Sum-rule bounds on the Van Vleck susceptibility of oxygen difluoride

Oxygen difluoride, OF₂, lies in the yz plane, with z pointing from O along the bisector of its two equal bonds. It has O–F = 1.40 Å and ∠FOF = 104°. Ĥ is the Coulomb Hamiltonian of 8 electrons (18 more are frozen) in 8 orbitals: 1a₂² 4b₂² 6a₁² 2b₁² of Hartree–Fock (RHF) in aug-cc-pVDZ, and the 4 virtual combinations spanning their coupled response to a magnetic field along z. Its rounded integrals define a finite-basis problem, not the continuum one. Energies are in Eh, with totals counted from E(RHF) = −273.488 Eh. The Fock levels are 1a₂ −0.726 (100% on F), 4b₂ −0.683 (97% on F), 6a₁ −0.657 (65% on F), 2b₁ −0.582 (60% on O), v₁ 0.703, v₂ 0.897, v₃ 1.499 and v₄ 1.594. Percentages are uncertified weights of orbitals on sets of like atoms and, below, of vectors in excitations i → a of the RHF determinant (only the largest are listed).

ψ is the lowest of 468 ¹A₁ states (in C₂v). An excited state n, at ω above it, has strength s = |⟨n|L_z|ψ⟩|², with the electrons' angular momentum taken about the centre of nuclear charge. Bound ξ_zz = ½Σs/ω in atomic units, from the sums m_k = Σsωᵏ, which are expectation values in ψ, and a sharp floor under ω. Bounds are rounded outwards. Widths are taken from the printed bounds; other table entries, intermediate steps and diagnostics use unrounded values.

L_z takes ψ into 432 excited ¹A₂ states, as 37% 1a₂ → v₂, 29% 4b₂ → v₃ and 19% 6a₁ → v₄. The lowest (99% 2b₁ → v₁) has ω ≥ Δ = 0.875. Both ψ and Δ come from an untimed diagonalization, and are then verified. The sums are m₀ = 25.2734, m₁ = 38.6143, m₂ = 62.9390 and m₃ = 107.432. Putting every ω at Δ gives Unsöld's ξ_zz ≤ ½m₀/Δ = 12.637/0.875 ≈ 14.5. The mean is a₁ = m₁/m₀ = 1.5279, so by convexity ξ_zz ≥ 12.637/1.5279 ≈ 8.27. With the variance b₁² = m₂/m₀ − a₁² ≈ 0.1560, the worst case is a 2×2 matrix with elements a₁, b₁ and a* that has one level at Δ. That needs a* = 0.875 + 0.1560/(1.5279 − 0.875) ≈ 1.114, so ξ_zz ≤ 12.637/(1.5279 − 0.1560/1.114) ≈ 9.11. From m₃ the true element is a₂ ≈ 1.331, and 12.637/(1.5279 − 0.1560/1.331) ≈ 8.957 is a lower bound again. In general the sums through m_2k fix k Lanczos steps, and ξ_zz = ½m₀/(a₁ − b₁²/(a₂ − b₂²/…)). As the derivatives of 1/ω alternate in sign, this is too low when cut off after a_k (Gauss), and too high when closed by the a* that puts a pole at Δ (Radau):
k | a_k | b_k | a* | ξ_zz ≥ | ≤ | width/middle
1 | 1.528 | 0.3949 | 1.114 | 8.27 | 9.11 | 9.7%
2 | 1.331 | 0.2723 | 1.216 | 8.957 | 8.994 | 0.41%
3 | 1.538 | 0.8059 | 2.892 | 8.9857 | 8.9908 | 0.057%
4 | 3.216 | 0.8304 | 3.000 | 8.99016 | 8.99057 | 0.0046%

The 4 steps take 1 ms. At k = 2, Gauss puts the rounded strengths 9.58 at 1.023 and 15.69 at 1.837, and Radau 4.62 at 0.875, 7.63 at 1.318 and 13.02 at 1.882. The uncertified spectrum's main lines are 4.39 at 0.876 (99% 2b₁ → v₁), 6.82 at 1.262 (98% 1a₂ → v₂) and 7.39 at 1.900 (98% 6a₁ → v₄). Radau's pole at Δ gives 29% of its bound, and the real level 28% of ξ_zz. The upper side has 8.4% of the unrounded slack.

For comparison, coupled Hartree–Fock with all electrons and all of aug-cc-pVDZ gives ξ_zz = 16.2 (uncertified).